10 repelling beads joined by 14 springs

Classical beads a to j move in three dimensions. Each of the springs ab, aj, bc, be, bj, cd, cf, ci, de, ef, ei, fg, fh, gh has the energy r²/2, and each of the 45 pairs of beads adds 1/r, r being their distance. Springs can cross. Enclose the lowest energy E₀.

Bounds are rounded outwards (lower ones down, upper ones up), the best c down, and energies in other dimensions up. Unless stated otherwise, gaps come from the printed bounds, and shares of the gap are rounded so that they add up.

For any w > 0, 1/r ≥ m(w) − wr²/2 with m = (3/2)w^(1/3), and equality at w = 1/r³. Giving each pair a weight w leaves Σ m(w) plus a quadratic form in the positions, with the matrix Ω = L − L(w), where L is the springs' graph Laplacian and L(w) that of the weights. So Ω ⪰ 0 proves E₀ ≥ Σ m(w).

Equal weights. The degrees are 2, 4, 4, 2, 4, 4, 2, 2, 2, 2, and det(λ − L) = λ(λ − 2)(λ − 3)²(λ − 4)(λ² − 5λ + 2)(λ³ − 11λ² + 32λ − 20). Its lowest nonzero root, 0.4384, must cover the eigenvalue 10w of L(w), so w = 0.04384 and E₀ ≥ 23.80.

Paths. There are 14, 15, 12, 4 pairs at graph distances D = 1, 2, 3, 4. Try w = c/D³. By Cauchy–Schwarz a pair's r² is at most D times the sum of r² along a shortest path, so it loads each spring there by c/D², shared equally among such paths. The loads, divided by c, are
bc be cf ef: 1 + (15/4)/4 + 4/9 + 2/16 = 2.5069
ab bj fg fh: 1 + 2/4 + 3/9 + 2/16 = 1.9583
cd ci de ei: 1 + (7/4)/4 + 2/9 = 1.6597
aj gh: 1
Loads up to 1 keep Ω ⪰ 0, so c ≈ 0.3989. The unrounded c gives m ≈ 1.1042, 0.5521, 0.3681, 0.2760 and E₀ ≥ 29.26. Testing Ω directly allows c = 0.4764, for 31.04.

Free weights. E is convex in the Gram matrix of the beads, so its minimum in 9 dimensions is easy to find, and its unrounded distances give the best w, here rounded down.
pairs | D | r | w | m | r in 3D
ab bj fg fh | 1 | 1.277 | 0.48 | 1.1745 | 1.28
aj gh | 1 | 0.953 | 1.15 | 1.5715 | 0.95
bc be cf ef | 1 | 1.482 | 0.307 | 1.0119 | 1.51
cd ci de ei | 1 | 1.192 | 0.59 | 1.2581 | 1.17
ac ae cg ch cj eg eh ej | 2 | 2.671 | 0.0524 | 0.5613 | 2.61–2.79
bd bi df fi | 2 | 1.965 | 0.131 | 0.7618 | 1.77
bf | 2 | 2.564 | 0.0593 | 0.5849 | 2.84
ce | 2 | 1.001 | 0.997 | 1.4985 | 1.00
di | 2 | 1.687 | 0.208 | 0.8887 | 2.11
ad ai dg dh dj gi hi ij | 3 | 3.065 | 0.0347 | 0.4893 | 2.85
af bg bh fj | 3 | 3.721 | 0.0194 | 0.4030 | 4.06
ag ah gj hj | 4 | 4.813 | 0.00897 | 0.3117 | 5.22–5.30
Ω has the diagonal 0.158, 2.066, 0.999, 0.211, 0.999, 2.066, 0.158, 0.158, 0.211, 0.158, and exact elimination finds only the positive pivots 0.158, 0.359, 0.227, 0.02, 0.005, 0.104, 0.004, 0.0009, 0.0009. So E₀ ≥ 34.20. Weights of 14 digits (<0.01 s) give 34.21, and with the best of 150 descents in 3D,
34.21 ≤ E₀ ≤ 34.36.

Relative to the upper bound, the gap is 31% with equal weights, 15% with paths, 9.7% with the best c and 0.44% with free weights. The relaxed optimum spans 6 dimensions (numerically), with Σx² = 26.0, 4.07, 1.42, 0.501, 0.454, 0.454 along its principal axes. The trial has Σx² = 31.2, 2.23, 1.41. Of the gap, from unrounded values, 0.3% is the quadratic form Ω, and the tangents lose 99.7%, led by the rows of di (35.1%), bd (23.8%) and ad (14.0%). The best energies found in 1D (39.40) and in 2D (34.85) obey the same bound.